10 + 2 + 4 unequal charges on the sphere S² with the Coulomb repulsion 1/r

16 classical particles lie on the unit sphere in ℝ³: 10 of kind A with charge q = 1, 2 of kind B with charge q = 2 and 4 of kind C with charge q = 4. A pair at chord distance r has the energy qq′ times 1/r. Enclose the lowest total energy E₀.

Bounds are rounded outwards (lower ones down, upper ones up). Unless stated otherwise, gaps come from the printed bounds.

With t = x·y = 1 − r²/2, two unit charges have f(t) = 1/(2 − 2t)^(1/2). The zonal polynomials of S² are P₁ = t, P₂ = (3t² − 1)/2, P₃ = (5t³ − 3t)/2, P₄ = (35t⁴ − 30t² + 3)/8, … By the addition theorem, Σ_ij z_i z_j P_k(t_ij) ≥ 0 for any weights z.

First take z = q. Then any h = Σ c_k P_k ≤ f with c₁, c₂, … ≥ 0 gives E₀ ≥ [900c₀ − 82h(1)]/2, as Σq = 30 and Σq² = 82. That is the Delsarte–Yudin problem for M = 450/41 ≈ 10.976 equal particles. If their low multipoles vanished, a particle's partners would have Σ t^j = M⟨t^j⟩ − 1, with the uniform average ⟨t^j⟩, that is −1, 2.6585, −1, 1.1951, −1, … The best h of degree m touches f at the nodes t of their Gauss or Radau rule, with weights w, and proves 41 Σ w f. The table uses the unrounded t and w.
m | t (w) | f(t) | lower bound
1 | −0.100 (9.98) | 0.6741 | 275.7
2 | −1 (2.4), 0.185 (7.58) | 0.5000, 0.7832 | 292.4
3 | −0.652 (4.56), 0.365 (5.41) | 0.5502, 0.8873 | 299.81
4 | −1 (0.81), −0.490 (4.37), 0.408 (4.79) | 0.5000, 0.5792, 0.9190 | 301.01

A single h touches f at the same t for all pairs, whatever their charges. Instead give pairs of the kinds a and b their own h_ab = c_ab + Σ G_k[a, b] P_k ≤ f. If the matrices G_k are positive semidefinite, each multipole term T_k = ½ Σ_ij q_i q_j G_k[a_i, a_j] P_k(t_ij) is nonnegative, and E is a constant plus Σ_pairs qq′(f − h_ab) + Σ T_k. A certificate of degree 3, checked in interval arithmetic, is
h_AA = 0.82512 + 0.5714 P₁ + 0.33 P₂ + 0.1756 P₃
h_AB = 0.82408 + 0.5419 P₁ + 0.2954 P₂ + 0.134 P₃
h_AC = 0.81417 + 0.4912 P₁ + 0.2357 P₂ + 0.0832 P₃
h_BB = 0.8197 + 0.5142 P₁ + 0.2645 P₂ + 0.1023 P₃
h_BC = 0.80665 + 0.466 P₁ + 0.211 P₂ + 0.0635 P₃
h_CC = 0.79059 + 0.4224 P₁ + 0.1684 P₂ + 0.0395 P₃
The G_k pass an exact positivity test, with determinants 8.2×10⁻⁹, 1.2×10⁻⁹, 6.1×10⁻¹⁰. The constant is qq′c_ab for each pair, less ½q² Σ_k G_k[a, a] for each particle:
E₀ ≥ 45 × 0.82512 + 40 × 0.82408 + 160 × 0.81417 + 4 × 0.8197 + 64 × 0.80665 + 96 × 0.79059 − 5 × 1.077 − 4 × 0.881 − 32 × 0.6303 = 302.08324.

Semidefinite programs give the best certificates. The middle columns are the dual optimum's nearest shell with at least 0.05 partners, as t (partners), and are uncertified.
degree | A around A | A around B | A around C | B around B | B around C | C around C | lower bound | seconds
1 | 0.023 (9) | −0.012 (10) | −0.085 (10) | −0.048 (1) | −0.124 (2) | −0.205 (3) | 276.2 | 0.1
2 | 0.358 (7.52) | 0.309 (7.89) | 0.204 (6.9) | 0.257 (1) | 0.144 (1.41) | 0.016 (2.66) | 293.5 | 0.2
3 | 0.591 (5.13) | 0.527 (4.3) | 0.382 (5.29) | 0.457 (1) | 0.299 (1.17) | 0.119 (1.94) | 302.10 | 0.2
4 | 0.686 (4.03) | 0.609 (3.1) | 0.426 (4.81) | 0.524 (1) | 0.327 (1.11) | 0.105 (1.94) | 304.40 | 0.3
6 | 0.74 (2.34) | 0.637 (2.76) | 0.487 (5.08) | 0.523 (0.66) | 0.337 (1.17) | 0.133 (1.04) | 305.667 | 0.5
10 | 0.735 (1.74) | 0.649 (3.08) | 0.502 (5.48) | 0.534 (0.21) | 0.367 (1.07) | 0.163 (0.33) | 305.841 | 0.9
18 | 0.735 (1.72) | 0.648 (3.19) | 0.502 (5.46) | 0.535 (0.12) | 0.366 (1.08) | 0.163 (0.34) | 305.842 | 1.7

The best of 800 numerical descents (point group C1) has its nearest pairs in these ranges (up to four in a row).
pairs | t (partners) | energy of all such pairs
A around A | 0.78 to 0.71 (2.6), 0.34 (0.2), 0.28 to 0.06 (2.4), −0.04 (0.2) | 39.8496
A around B | 0.69 (1), 0.58 (0.5), 0.07 to 0.02 (1), −0.06 to −0.1 (1) | 27.4027
A around C | 0.56 to 0.44 (4.5), −0.01 to −0.2 (2.25), −0.33 (0.25), −0.6 to −0.77 (2) | 124.0879
B around B | 0.56 (1) | 4.2786
B around C | 0.43 to 0.34 (1), 0.24 (0.25), −0.21 (0.25), −0.56 (0.25) | 49.0567
C around C | 0.18 to 0.12 (1), −0.45 to −0.48 (1.5), −0.66 (0.5) | 61.3730
So 305.842 ≤ E₀ ≤ 306.049. Relative to the correlation energy (the 103.0 saved over random positions), the gap is 4.9% with a single h of degree 4, and with matrices 29% at degree 1, 12% at 2, 3.8% at 3, 1.6% at 4, 0.37% at 6, 0.20% at 10 and 0.20% at 18.

From unrounded values, the last gap comes from T₁ (19%), f − h on AC pairs (13%), f − h on BC pairs (10%), T₆ (9%) and other terms, each no larger (49% in all). In the degree-18 certificate, the top eigenvectors of G₁, G₂, …, times the charges, weight a C 3.25, 2.53, 1.68, 0.78, −0.13, −0.97, −1.58 times as much as an A, against the charge ratio 4.